A particle in a nonomino

A · · · ·
B C D · ·
E F G H I

A to I are unit squares. Bound the lowest eigenvalue λ of the continuum −∇² in the lettered region, with ψ = 0 on its walls. Then bound the probabilities of some well-occupied squares.

Bounds, including those on probabilities, are rounded outwards (lower ones down, upper ones up). Gaps and the probabilities' ranges come from the printed bounds.

Enlarging the region lowers λ, so the enclosing 5×3 box gives λ ≥ π²(1/25 + 1/9) ≥ 1.491. Rounding it into a disc of the same area 9 also lowers it (Faber–Krahn), so λ ≥ 2.4048²π/9 ≥ 2.018. Along a wall-to-wall chord of length ℓ, the kinetic energy is at least π²/ℓ² per unit probability. Summed over the axis-parallel chords through a point, 1/ℓ² is 1/25 + 1/9 = 34/225 in E; 1/9 + 1/9 = 2/9 in B; 1/25 + 1/4 = 29/100 in F and G; 1/9 + 1/4 = 13/36 in C and D; 1/25 + 1 = 26/25 in H and I; 1/9 + 1 = 10/9 in A. So λ ≥ 34π²/225 ≥ 1.491.

The inscribed 3×2 rectangle BCDEFG gives λ ≤ 13π²/36 ≤ 3.565. A better trial state mixes the normalized ground states of three rectangles, each extended by zero: u₁ on BCDEFG (3×2, level 3.565), u₂ on EFGHI (5×1, level 10.27) and u₃ on ABE (1×3, level 10.97). Where they overlap, (∫uᵢuⱼ, ∫∇uᵢ·∇uⱼ) is (0.439, 1.26) for u₁u₂; (0.290, 0.637) for u₁u₃; (0.0624, 0.0931) for u₂u₃. These are rounded to the safe side, and ψ = 50u₁ + 2u₂ + 3u₃ has ∫ψ² ≥ 2688.5488 and ∫|∇ψ|² ≤ 9496.5272, so λ ≤ 3.533.

Hersch's method gives each shared edge its own number p, and adds p∫ψ² over that edge to the energy on one side and −p∫ψ² on the other, which changes nothing in total. Each square then separates into intervals with these Robin coefficients at their ends (∞ at walls), and λ is at least the lowest square's level. The table gives each interval's two coefficients and its ground state, with rounded constants and coordinates measured within the square, and adds up the exact levels, each rounded down.

square | x ends: ground state | y ends: ground state | level ≥
A | (∞, ∞): sin(πx) | (−2.58, ∞): sinh(2.55(1−y)) | 9.869 − 6.496 = 3.373
B | (∞, −0.29): sin(1.36x) | (0.11, 2.58): sin(1.22(1−y) + 0.44) | 1.851 + 1.486 = 3.337
C | (0.29, 0.48): cos(0.846x − 0.33) | (0.08, ∞): sin(1.62(1−y)) | 0.716 + 2.624 = 3.340
D | (−0.48, ∞): sin(1.19(1−x)) | (−0.25, ∞): sin(1.39(1−y)) | 1.407 + 1.941 = 3.348
E | (∞, −0.6): sin(1.05x) | (∞, −0.11): sin(1.50y) | 1.108 + 2.242 = 3.350
F | (0.6, 0.53): cos(1.02x − 0.53) | (∞, −0.08): sin(1.52y) | 1.030 + 2.304 = 3.334
G | (−0.53, 2.55): sin(0.629(1−x) + 0.24) | (∞, 0.25): sin(1.72y) | 0.395 + 2.942 = 3.337
H | (−2.55, 2.58): sinh(2.55(1−x) + 2.6) | (∞, ∞): sin(πy) | −6.502 + 9.869 = 3.367
I | (−2.58, ∞): sinh(2.55(1−x)) | (∞, ∞): sin(πy) | −6.496 + 9.869 = 3.373

Hence λ ≥ 3.334, set by F. Subdividing tightens this. Each row below uses the optimal p on its grid for the lower bound, and Rayleigh–Ritz with piecewise biquadratic functions for the upper one. Graded parts grow as 1:3:5:… from both ends.

parts per side | numbers p | functions | lower | upper | gap/upper | time
1 | 10 | 21 | 3.340 | 3.465 | 3.6% | 10 ms
2 equal | 56 | 113 | 3.373 | 3.434 | 1.8% | 10 ms
4 equal | 256 | 513 | 3.399 | 3.427 | 0.82% | 30 ms
8 equal | 1088 | 2177 | 3.412 | 3.425 | 0.38% | 0.1 s
8 graded | 1088 | 2177 | 3.4179 | 3.4239 | 0.18% | 0.1 s
16 graded | 4480 | 8961 | 3.4219 | 3.4236 | 0.050% | 0.5 s

The certificate's 3.334 closes 94% of the gap between Faber–Krahn's 2.018 and the upper bound 3.4236.

Add a potential ±v where the ground state has probability P. As a trial state it gives λ(±v) ≤ λ ± vP, so with λ ≤ 3.4236, Hersch's lower bounds on λ(+v) and λ(−v) confine P.

place | v | λ(+v) ≥ | λ(−v) ≥ | proved range of P | best trial state
C | 0.5 | 3.5633 | 3.2698 | 27.9% to 30.8% | 29.4%
F | 0.5 | 3.5590 | 3.2740 | 27.0% to 30.0% | 28.5%
B | 0.5 | 3.4747 | 3.3595 | 10.2% to 12.9% | 11.4%
G | 0.5 | 3.4731 | 3.3612 | 9.9% to 12.5% | 11.1%